The magnetization curve of the spin-(3/2, 1) XX chain

Each cell n ∈ ℤ has spins aₙ and bₙ of lengths 3/2 and 1 (ħ = 1), and

H = H₀ − h Sᶻ_total, with H₀ = Σₙ [aˣₙbˣₙ + aʸₙbʸₙ + bˣₙaˣₙ₊₁ + bʸₙaʸₙ₊₁].

Bound M, the ground state's Sᶻ per cell, for h ≥ 0.

Bounds on energies, M and h are rounded outwards (lower ones down, upper ones up). Widths come from the printed bounds.

Let e(h) be the ground-state energy per cell. At h = 1.6, the translates of

K = 0.5 (aˣ₁bˣ₁ + aʸ₁bʸ₁) + 0.5 (aˣ₂bˣ₂ + aʸ₂bʸ₂) + bˣ₁aˣ₂ + bʸ₁aʸ₂ − 0.25 aᶻ₁ − 1.35 aᶻ₂ − 1.25 bᶻ₁ − 0.35 bᶻ₂

add up to H. The lowest sectors of K begin at −4.343 for total Sᶻ = 1 (25 states), −4.547 for 2 (18), −4.592 for 3 (10) and −4.438 for 4 (4). So e(1.6) ≥ −4.592.

Below, L ≤ e comes in the same way from clusters of up to seven spins, with optimized weights. These are separate certificates, which are not printed, and L(1.6) = −4.509 improves on the bound from K. A matrix-product state with ⟨H₀⟩ ≤ ε and magnetization m (both rounded safely) gives e ≤ U = ε − hm, rounded up. Reversing all spins shows that M ≥ 0 for h > 0. A ground state at h is a trial state at h′, so (h′ − h)M ≤ U(h) − L(h′), and the best h′ on each side gives the last column. A cluster certificate proves M = 2.5 for h > 2.450.

h | ε | m | U | L | proved M
0 | −3.2671 | 0 | −3.2671 | −3.308 | within ±0.30
0.2 | −3.2478 | 0.1934 | −3.2864 | −3.331 | 0 to 0.49
0.4 | −3.1903 | 0.3852 | −3.3443 | −3.387 | 0.09 to 0.69
0.6 | −3.0958 | 0.5742 | −3.4403 | −3.481 | 0.27 to 0.86
0.8 | −2.9651 | 0.7609 | −3.5738 | −3.618 | 0.46 to 1.05
1 | −2.7982 | 0.9464 | −3.7446 | −3.782 | 0.65 to 1.23
1.2 | −2.5943 | 1.1318 | −3.9524 | −3.99 | 0.85 to 1.40
1.4 | −2.3516 | 1.3185 | −4.1975 | −4.234 | 1.03 to 1.56
1.6 | −2.0681 | 1.5074 | −4.4799 | −4.509 | 1.22 to 1.76
1.8 | −1.7406 | 1.7 | −4.8006 | −4.831 | 1.45 to 1.93
2 | −1.3654 | 1.8975 | −5.1604 | −5.186 | 1.64 to 2.08
2.2 | −0.9303 | 2.1045 | −5.5602 | −5.575 | 1.87 to 2.27
2.4 | −0.3546 | 2.3541 | −6.0044 | −6.0142 | 2.14 to 2.48
2.6 | 0 | 2.5 | −6.5 | −6.5 | 2.5

The trial magnetization rises at every step of this grid until it saturates.

At h = 1.2, the rows 1 and 1.6 give (−3.782 + 3.9524)/0.2 ≤ M ≤ (−3.9524 + 4.509)/0.4. That interval depends on the cluster (a run of sites in the order a₁, b₁, a₂, …) as follows. The row a₁…b₂ beats the −4.592 of K on the same cluster, because K has simple weights in place of the optimal ones.

best of up to three clusters of each length, by the sum of both L | L(1) | L(1.6) | M(1.2) | width, as a part of saturation | time
a₁b₁a₂ | −3.932 | −4.628 | 0.10 to 1.69 | 64% | 0.05 s
a₁…b₂ | −3.869 | −4.585 | 0.41 to 1.59 | 47% | 0.1 s
a₁…a₃ | −3.821 | −4.532 | 0.65 to 1.45 | 32% | 0.2 s
a₁…b₃ | −3.795 | −4.526 | 0.78 to 1.44 | 26% | 0.6 s
first table (up to 7 spins) | −3.782 | −4.509 | 0.85 to 1.40 | 22% | 2 s

The rounded table can't prove an exactly flat plateau, but it limits how wide one can be. A state of magnetization M has ⟨H₀⟩ ≥ L + hM for every row of the first table. To be a ground state it must lie at or below every trial energy, which is possible only between the fields listed here for chosen values of M.

M | ⟨H₀⟩ ≥ | lowest h | highest h
1/2 | −3.181 | (−3.181 + 3.2478)/(0.5 − 0.1934) ≥ 0.21 | (−2.9651 + 3.181)/(0.7609 − 0.5) ≤ 0.83
3/2 | −2.109 | (−2.109 + 2.3516)/(1.5 − 1.3185) ≥ 1.33 | (−1.7406 + 2.109)/(1.7 − 1.5) ≤ 1.85